Boundary terms in a cluster bound for the spinless model with two repulsions on the diamond chain with flux π at n = 1/3

Spinless fermions move on an infinite one-dimensional lattice with sites A, B and C in each cell. Each cell's bonds, with the far end's cell offset in brackets, are of three types:
  α: A–B, A–C, B–A(1), with t = 1, V = 2; C–A(1), with t = −1, V = 2
  β (farther pairs): B–C, with t = 0, V = 1
  γ (farther pairs): A–A(1), with t = 0, V = 1
Coordination numbers are 6 for A, and 3 for B and C.

  H = Σ_bonds [−t T_ij + V n_i n_j],

with T_ij = c†_i c_j + h.c. and n_i = c†_i c_i. There are n = 1/3 fermions per site, or 1 per cell, and e is the ground-state energy per site.

Take the cluster A0 B0 C0 A1 B1 C1, with sites numbered 1 to 6 in that order. Sites are named by position, so B1 is site B of cell 1. Which equalities between the means of equivalent operators raise its lower bound on e most, starting from equal weights?

Bounds are rounded outwards (lower ones down, upper ones up). Gaps and percentages come from the printed numbers.

Averaging a ground state over the lattice's symmetries keeps its energy and gives equivalent terms equal means. The equivalent sites are B ~ C. Symmetries may change signs of c, so within a type a hopping on a bond of opposite t counts with a minus sign. So if a cluster operator h has the same total coefficient, for each type of term, as one cell of H − μ Σ n_i, then 3e − μ = ⟨h⟩, which is at least the lowest level λ of h over all sectors of particle number. Each bound has its own best μ, and a cluster's means refer to a mixture of the lowest states of h with the right density. The cluster has the bonds α 12 13 24 34 45 46, β 23 56, γ 14. Equal weights give
  h = −(2/3)(T_12 + T_13 + T_24 + T_45 + T_46) + (2/3) T_34 + (4/3)(n_1 n_2 + n_1 n_3 + n_2 n_4 + n_3 n_4 + n_4 n_5 + n_4 n_6) + 0.5(n_2 n_3 + n_5 n_6) + n_1 n_4 − μ[0.5(n_1 + n_2 + n_3 + n_4 + n_5 + n_6)],
and e ≥ −0.54485 at μ ≈ 0.00. The largest sector has 20 states. Some of the means that should agree are (uncertified)
  T_12 0.705, T_13 0.705, T_24 0.263, −T_34 0.263, T_45 0.598, T_46 0.598;
  n_1 n_2 0.023, n_1 n_3 0.023, n_2 n_4 0.073, n_3 n_4 0.073, n_4 n_5 0.000, n_4 n_6 0.000;
  n_2 n_3 0.069, n_5 n_6 0.000;
  n_1 0.503, n_4 0.310;
  n_2 0.306, n_3 0.306, n_5 0.288, n_6 0.288.

Upper bounds come from trial states. Uncorrelated sites, filled at random, have energy 10/27. A Hartree–Fock state with about equal densities on equivalent sites gives e ≤ −0.41002. A matrix-product state of bond dimension 16 gives e ≤ −0.42258. A gap is the distance from a lower bound to −0.42258, relative to the energy 10/27 + 0.42258 ≈ 0.79295 gained over the uncorrelated sites.

If operators F and G are equivalent in the lattice, a multiple of F − G may be added to h, and the best one forces ⟨F⟩ = ⟨G⟩. The sign changes can also make a mean vanish. Such operators are left out here, although forcing them to zero may gain more than any of these relations. For the five types of operator whose means disagree most, among simple ones on up to three orbitals, imposing just the most violated relation gives
  T_12 − T_24, with mean 0.442: e ≥ −0.51653;
  n_2 T_56 + n_6 T_23, with mean 0.284: e ≥ −0.51651;
  n_1 − n_4, with mean 0.193: e ≥ −0.53020;
  n_4 T_56 + n_4 T_23, with mean 0.145: e ≥ −0.48997;
  n_2 T_46 − n_6 T_24, with mean 0.143: e ≥ −0.51651.
Each step below makes such trials and keeps the best, reoptimizing all coefficients. An arrow is a translation, and ~ another symmetry.
step | F | G | their sites | ⟨F⟩, ⟨G⟩ before | both after | lower bound | its rise as a share of the starting gap
1 | n_4 T_56 | −n_4 T_23 | A1 B1 C1 ~ A1 B0 C0 | 0.000, −0.145 | −0.054 | −0.48997 | 45%
2 | n_1 | n_4 | A0 → A1 | 0.537, 0.260 | 0.363 | −0.46438 | 21%
3 | n_2 T_56 | −n_5 T_23 | B0 B1 C1 ~ B1 B0 C0 | 0.110, −0.110 | 0.000 | −0.45873 | 4.6%
4 | n_3 T_56 | −n_6 T_23 | C0 B1 C1 ~ C1 B0 C0 | 0.182, −0.143 | −0.016 | −0.44440 | 12%
5 | n_2 n_3 | n_5 n_6 | B0 C0 → B1 C1 | 0.090, 0.034 | 0.052 | −0.44123 | 2.6%
6 | n_1 T_23 | −n_4 T_23 | A0 B0 C0 ~ A1 B0 C0 | −0.037, −0.106 | −0.077 | −0.43824 | 2.4%
7 | T_46 | −T_34 | A1 C1 ~ C0 A1 | 0.510, 0.408 | 0.458 | −0.43696 | 1.0%
8 | T_45 | T_24 | A1 B1 ~ B0 A1 | 0.534, 0.385 | 0.461 | −0.43338 | 2.9%
9 | n_2 n_3 n_5 | n_3 n_5 n_6 | B0 C0 B1 ~ C0 B1 C1 | 0.030, 0.022 | 0.028 | −0.43331 | 0.1%

At step 2 the largest mismatch, 0.396 between T_12 and T_24, would have gained 0.00901, against 0.02559 for the one kept. Steps 1, 3, 4, 6 and 9 bring in operators that h did not contain. Rounded to three decimals, the final certificate, at μ = 0.341, adds to h
  0.616(n_4 T_56 + n_4 T_23) + 0.198(n_1 − n_4) + 0.192(n_2 T_56 + n_5 T_23) + 0.185(n_3 T_56 + n_6 T_23) + 0.352(n_2 n_3 − n_5 n_6) + 0.086(n_1 T_23 + n_4 T_23) + 0.154(T_46 + T_34) + 0.152(T_45 − T_24) + 0.057(n_2 n_3 n_5 − n_3 n_5 n_6).
With 0, 1, 2, … fermions the lowest levels are about 0.00, −1.641, −1.641, −1.641, −1.07, 2.56, 8.98. The proved minimum gives e ≥ [−1.64135 + 0.341]/3 = −0.43345. A separate certificate, not shown, has less rounded coefficients, and its own minimum over all particle numbers gives −0.43331.

Optimizing the weights of H's terms imposes 15 relations and gives −0.42917. Whole families add to that:
family | more relations | lower bound | share of that gap closed
+ n_k T_ij | 38 | −0.42597 | 49%
+ n_k n_i n_j | 11 | −0.42911 | 0.9%
+ the families on up to two orbitals together | 6 | −0.42917 | 0%
+ the families on up to three orbitals together | 55 | −0.42576 | 52%
The single families' largest mismatches at the optimized weights are n_2 T_56 −0.040 against −n_5 T_23 −0.066; n_2 n_3 n_5 0.028 against n_2 n_5 n_6 0.026.
The families T_ij and n_i n_j, with six relations in all, gain next to nothing alone and have no row. The last row took 0.3 s from a warm start, and the nine chosen relations reach 94% of its gain over their starting point.

The gap 0.00318 of the best bound splits among the terms of H by the difference of their uncertified means (each T as on the first bond of its type):
term | coefficient per site | mean in the bound | in the best trial state | part of the gap
T_ij on α bonds | −4/3 | 0.47446 | 0.47680 | −0.00312
n_i n_j on α bonds | 8/3 | 0.04444 | 0.04775 | 0.00883
n_i n_j on β bonds | 1/3 | 0.11020 | 0.10211 | −0.00270
n_i n_j on γ bonds | 1/3 | 0.15490 | 0.15532 | 0.00014
These approximate parts add up to 0.00315.

Result: −0.42576 ≤ e ≤ −0.42258, a gap of 0.40%. The lower bound comes from adding the families on up to three orbitals together, by a separate certificate that is not shown. The best mean-field energy found, −0.41002, is too high by 0.01256 to 0.01574.